Relaxation rate of a birth–death process with self-repressed production

A count n = 0, 1, 2, … rises by one at rate b(n) = 20/(n + 3) (self-repressed production) and falls by one at rate d(n) = n + 0.5 min(n, 6) (decay + service). Bound the generator's gap Δ, with no cut-off on n.

Bounds are rounded outwards (lower ones down, upper ones up), and the constant B in Hardy's inequality is rounded up. Percentages come from the printed bounds.

For any observable f, the differences f(n+1) − f(n) decay under a tridiagonal matrix whose row n is −d(n), a(n) = b(n) + d(n+1), −b(n+1). Constants drop out, so its lowest level is Δ. A positive trial vector with successive ratios v(n) gives Chen's Barta-type bound Δ ≥ inf κ(n), κ = a(n) − d(n)/v(n−1) − b(n+1)v(n).
With v = 1, κ = (n² + 7n + 32)/[(n + 3)(n + 4)] for n ≥ 6, and runs 19/6, 2.5, 13/6, 83/42, 13/7, 16/9, …. Its infimum is the limit n → ∞, so Δ ≥ 1.
With v = 8/7, κ = (7n³ + 126n² + 463n + 1564)/[56(n + 3)(n + 4)] for n ≥ 6, and runs 103/42, 2.12, 2.07, 2.13, 2.25, 2.40, 2.06, 2.17, 2.29, …. Its least value is at n = 6, so Δ ≥ 2.06.

From π(n+1)/π(n) = b(n)/d(n+1), the equilibrium π runs 0.040, 0.178, 0.297, 0.264, 0.146, 0.056, 0.015, 0.0034, …, with median 2. Hardy's inequality gives Δ ≥ 1/(4B), where B is the largest product of a tail's probability and the resistance Σ1/(πb) between it and the median. From the unrounded π, the largest on each side are 0.218 × 1.12 for n ≤ 1 and 0.222 × 1.98 for n ≥ 4. So Δ ≥ 1/(4 × 0.44) ≥ 0.568.

To force κ ≥ x, take p(n) = b(n+1)v(n) from the pivots p(n) = a(n) − x − b(n)d(n)/p(n−1):
n | b | d | a | p at x = 2.15, rounded down | at 2.16, up
0 | 20/3 | 0 | 49/6 | 6.016 | 6.007
1 | 5 | 1.5 | 8 | 4.603 | 4.592
2 | 4 | 3 | 8.5 | 3.743 | 3.727
3 | 10/3 | 4.5 | 28/3 | 3.175 | 3.149
4 | 20/7 | 6 | 145/14 | 2.807 | 2.754
5 | 2.5 | 7.5 | 11.5 | 2.67 | 2.532
6 | 20/9 | 9 | 110/9 | – | 2.164
7 | 2 | 10 | 13 | – | 1.598
8 | 20/11 | 11 | 152/11 | – | −0.8574
As p(5) ≥ (6/5)b(6), continue with v = 6/5. Then κ(6 + j) − 2.15 ≥ (10j³ + 211j² + 1059j + 930)/[60(j + 9)(j + 10)] ≥ 0, so Δ ≥ 2.15. The pivot −0.8574 shows that a finite block has a level at or below 2.16, so Δ ≤ 2.16.

The same two tests, with x optimized:
pivots kept | tail v | Δ ≥ | Δ ≤ | width over the best upper bound | seconds
2 | 8/7 | 2.061 | 5.35 | 152% | 0.08
3 | 7/6 | 2.062 | 3.77 | 79% | 0.06
5 | 7/6 | 2.131 | 2.47 | 16% | 0.07
7 | 8/7 | 2.15706 | 2.191 | 1.6% | 0.07
9 | 9/8 | 2.15733 | 2.1591 | 0.082% | 0.05
10 | 10/9 | 2.15736 | 2.15764 | 0.013% | 0.07
12 | 11/10 | 2.15736 | 2.15737 | <0.001% | 0.07

So 2.15736 ≤ Δ ≤ 2.15737, a width of under 0.001% of the upper bound. Hardy reaches 26% of that bound, and v = 8/7 reaches 95%. The test function n has ⟨b⟩/Var n ≈ 3.82/1.75, about 1.01 times that bound (uncertified).